Adding strictly correlated electrons to 6 sites of a triangular lattice

A finite lattice model has any number of electrons, at most one per site. Along two unit vectors at 60°, the sites are A (3,0), B (2,1), C (3,1), D (0,2), E (1,2), F (2,2):

      A
     B C
  D E F

The softened Coulomb pair energy 500/√(r² + 4) is rounded to w = 224, 189, 177, 151 at squared distances r² = 1, 3, 4, 7. For 0 ≤ x ≤ 0.95 the mean occupations are ρ = A x, B 0.35, C 0.05 + x, D 0.95, E 0.85, F 0.5. A plan is a mixture of configurations (lists of occupied sites) with these means, and V(x) is the least mean repulsion of any plan.

The pair energies are
    B   C   D   E   F
A 224 224 151 177 189
B     224 189 224 224
C         151 189 224
D             224 177
E                 224

Lower bounds. For a potential u on the sites, let c be the least of repulsion minus summed u over the 64 configurations. Averaging over a plan gives V(x) ≥ c + Σ u_i ρ_i(x), a line of slope u_A + u_C. Each u below is optimal at the stated x, and a configuration that attains c is in brackets.
1. At x = 0, u = (328, 413, 340, 413, 448, 401) has c = 552 − 1189 = −637 (ADE) and Σuρ = 1135.2 + 668x, so V ≥ 498.2 + 668x.
2. At x = 0.95, u = (788, 861, 823, 715, 814, 814) has c = 1977 − 4001 = −2024 (ABCDE) and Σuρ = 2120.65 + 1611x, so V ≥ 96.65 + 1611x.
3. Lines 1 and 2 cross at x ≈ 0.43, where u = (552, 637, 564, 564, 637, 590) has c = 1189 − 2390 = −1201 (ABDE) and Σuρ = 1623.4 + 1116x, so V ≥ 422.4 + 1116x.
4. Lines 1 and 3 cross at x ≈ 0.17, where u = (517, 602, 529, 555, 637, 590) has c = 1142 − 2299 = −1157 (ADEF) and Σuρ = 1600.85 + 1046x, so V ≥ 443.85 + 1046x.
5. Lines 2 and 3 cross at x ≈ 0.66, where u = (741, 826, 788, 706, 826, 814) has c = 1262 − 3207 = −1945 (ABEF) and Σuρ = 2108.3 + 1529x, so V ≥ 163.3 + 1529x.
6. Lines 1 and 4 cross at x ≈ 0.14, where u = (375, 460, 387, 413, 495, 448) has c = 552 − 1283 = −731 (ADE) and Σuρ = 1217.45 + 762x, so V ≥ 486.45 + 762x.
7. Lines 3 and 4 cross at x ≈ 0.31, where u = (543, 637, 564, 564, 646, 599) has c = 1142 − 2352 = −1210 (ADEF) and Σuρ = 1635.55 + 1107x, so V ≥ 425.55 + 1107x.
8. Lines 3 and 5 cross at x ≈ 0.63, where u = (599, 684, 646, 564, 684, 672) has c = 1262 − 2639 = −1377 (ABEF) and Σuρ = 1724.9 + 1245x, so V ≥ 347.9 + 1245x.
9. Lines 2 and 5 cross at x ≈ 0.81, where u = (776, 861, 811, 718, 826, 814) has c = 1977 − 3992 = −2015 (ABCDE) and Σuρ = 2133.1 + 1587x, so V ≥ 118.1 + 1587x.
10. Lines 3 and 8 cross at x ≈ 0.58, where u = (552, 637, 599, 564, 637, 625) has c = 1116 − 2352 = −1236 (ACDE) and Σuρ = 1642.65 + 1151x, so V ≥ 406.65 + 1151x.
11. Lines 5 and 9 cross at x ≈ 0.78, where u = (753, 838, 788, 718, 826, 814) has c = 1154 − 3123 = −1969 (ABDF) and Σuρ = 2123.9 + 1541x, so V ≥ 154.9 + 1541x.
12. Lines 2 and 9 cross at x ≈ 0.89, where u = (779, 861, 814, 715, 823, 814) has c = 1977 − 3992 = −2015 (ABCDE) and Σuρ = 2127.85 + 1593x, so V ≥ 112.85 + 1593x.

Upper bounds. At both ends, and wherever the highest line changes, a plan attains it:
x = 0: 0.35 DEF + 0.25 DE + 0.15 BDE + 0.15 BDF + 0.05 BE + 0.05 CDE costs 0.35·625 + 0.25·224 + 0.15·637 + 0.15·590 + 0.05·224 + 0.05·564 = 498.2.
Lines 1 and 6, x = 11.75/94 = 0.125: 0.35 DEF + 0.175 CDE + 0.15 BDE + 0.15 BDF + 0.125 ADE + 0.05 BE costs 0.35·625 + 0.175·564 + 0.15·637 + 0.15·590 + 0.125·552 + 0.05·224 = 581.7.
Lines 6 and 4, x = 42.6/284 = 0.15: 0.3 DEF + 0.2 CDE + 0.15 ADE + 0.15 BDE + 0.15 BDF + 0.05 BEF costs 0.3·625 + 0.2·564 + 0.15·552 + 0.15·637 + 0.15·590 + 0.05·672 = 600.75.
Lines 4 and 7, x = 18.3/61 = 0.3: 0.35 CDE + 0.3 ADEF + 0.15 BDE + 0.15 BDF + 0.05 BEF costs 0.35·564 + 0.3·1142 + 0.15·637 + 0.15·590 + 0.05·672 = 757.65.
Lines 7 and 3, x = 3.15/9 = 0.35: 0.35 ADEF + 0.3 CDE + 0.15 BDF + 0.1 BDE + 0.05 BCDE + 0.05 BCE costs 0.35·1142 + 0.3·564 + 0.15·590 + 0.1·637 + 0.05·1201 + 0.05·637 = 813.
Lines 3 and 10, x = 15.75/35 = 0.45: 0.45 ADEF + 0.2 CDE + 0.15 BCDE + 0.1 BCD + 0.05 BCE + 0.05 BDF costs 0.45·1142 + 0.2·564 + 0.15·1201 + 0.1·564 + 0.05·637 + 0.05·590 = 924.6.
Lines 10 and 8, x = 58.75/94 = 0.625: 0.325 ADEF + 0.3 ACDE + 0.15 BCDE + 0.15 BCDF + 0.05 BCE + 0.025 CDEF costs 0.325·1142 + 0.3·1116 + 0.15·1201 + 0.15·1189 + 0.05·637 + 0.025·1189 = 1126.025.
Lines 8 and 5, x = 184.6/284 = 0.65: 0.35 ACDE + 0.3 ADEF + 0.15 BCDE + 0.15 BCDF + 0.05 BCEF costs 0.35·1116 + 0.3·1142 + 0.15·1201 + 0.15·1189 + 0.05·1309 = 1157.15.
Lines 5 and 11, x = 8.4/12 = 0.7: 0.35 ACDE + 0.2 ADEF + 0.15 BCDE + 0.15 BCDF + 0.1 ACDEF + 0.05 ABEF costs 0.35·1116 + 0.2·1142 + 0.15·1201 + 0.15·1189 + 0.1·1930 + 0.05·1262 = 1233.6.
Lines 11 and 9, x = 36.8/46 = 0.8: 0.35 ACDE + 0.3 ACDEF + 0.15 BCDE + 0.1 ABDF + 0.05 ABEF + 0.05 BCDF costs 0.35·1116 + 0.3·1930 + 0.15·1201 + 0.1·1154 + 0.05·1262 + 0.05·1189 = 1387.7.
Lines 9 and 12, x = 5.25/6 = 0.875: 0.35 ACDE + 0.3 ACDEF + 0.15 ABCDE + 0.125 BCDF + 0.05 ABEF + 0.025 ABDF costs 0.35·1116 + 0.3·1930 + 0.15·1977 + 0.125·1189 + 0.05·1262 + 0.025·1154 = 1506.725.
Lines 12 and 2, x = 16.2/18 = 0.9: 0.35 ACDEF + 0.3 ACDE + 0.15 ABCDE + 0.1 BCDF + 0.05 ABCE + 0.05 ABDF costs 0.35·1930 + 0.3·1116 + 0.15·1977 + 0.1·1189 + 0.05·1262 + 0.05·1154 = 1546.55.
x = 0.95: 0.35 ACDEF + 0.25 ABCDE + 0.2 ACDE + 0.1 ACDF + 0.05 ABCE + 0.05 BCDF costs 0.35·1930 + 0.25·1977 + 0.2·1116 + 0.1·1116 + 0.05·1262 + 0.05·1189 = 1627.1.
Mixing neighbouring plans attains it in between, so V is exact throughout. Its greatest sag below its end-to-end chord is 114.87, and relative to that the largest gap was 100% with 2 lines, 11% with 3 or 4, 5.6% with 5 to 7, 3.9% with 8 or 9, 0.83% with 10 and 0.098% with 11.

At a kink two potentials are optimal, so their difference stops a combination of counts n from fluctuating:
x | slope | in every optimal plan
0.125 | 668 → 762 | n(ABCEF) = 2
0.15 | 762 → 1046 | n(ABCDEF) = 3
0.3 | 1046 → 1107 | 35n(BC) + 26n(A) + 9n(DEF) = 53, and also n(ABC) = 1
0.35 | 1107 → 1116 | n(A) − n(EF) = −1
0.45 | 1116 → 1151 | n(CF) = 1
0.625 | 1151 → 1245 | n(ABCEF) = 3
0.65 | 1245 → 1529 | n(ABCDEF) = 4
0.7 | 1529 → 1541 | n(ABD) = 2
0.8 | 1541 → 1587 | n(ABC) = 2
0.875 | 1587 → 1593 | n(AC) − n(DE) = 0
0.9 | 1593 → 1611 | n(AC) − n(E) = 1
For any bias b between 762 and 1046, V(x) − bx is least at x = 0.15. Of the slope's overall rise of 943, the kinks where the total number is sharp carry 284 at x = 0.15 (three electrons) and 284 at x = 0.65 (four electrons).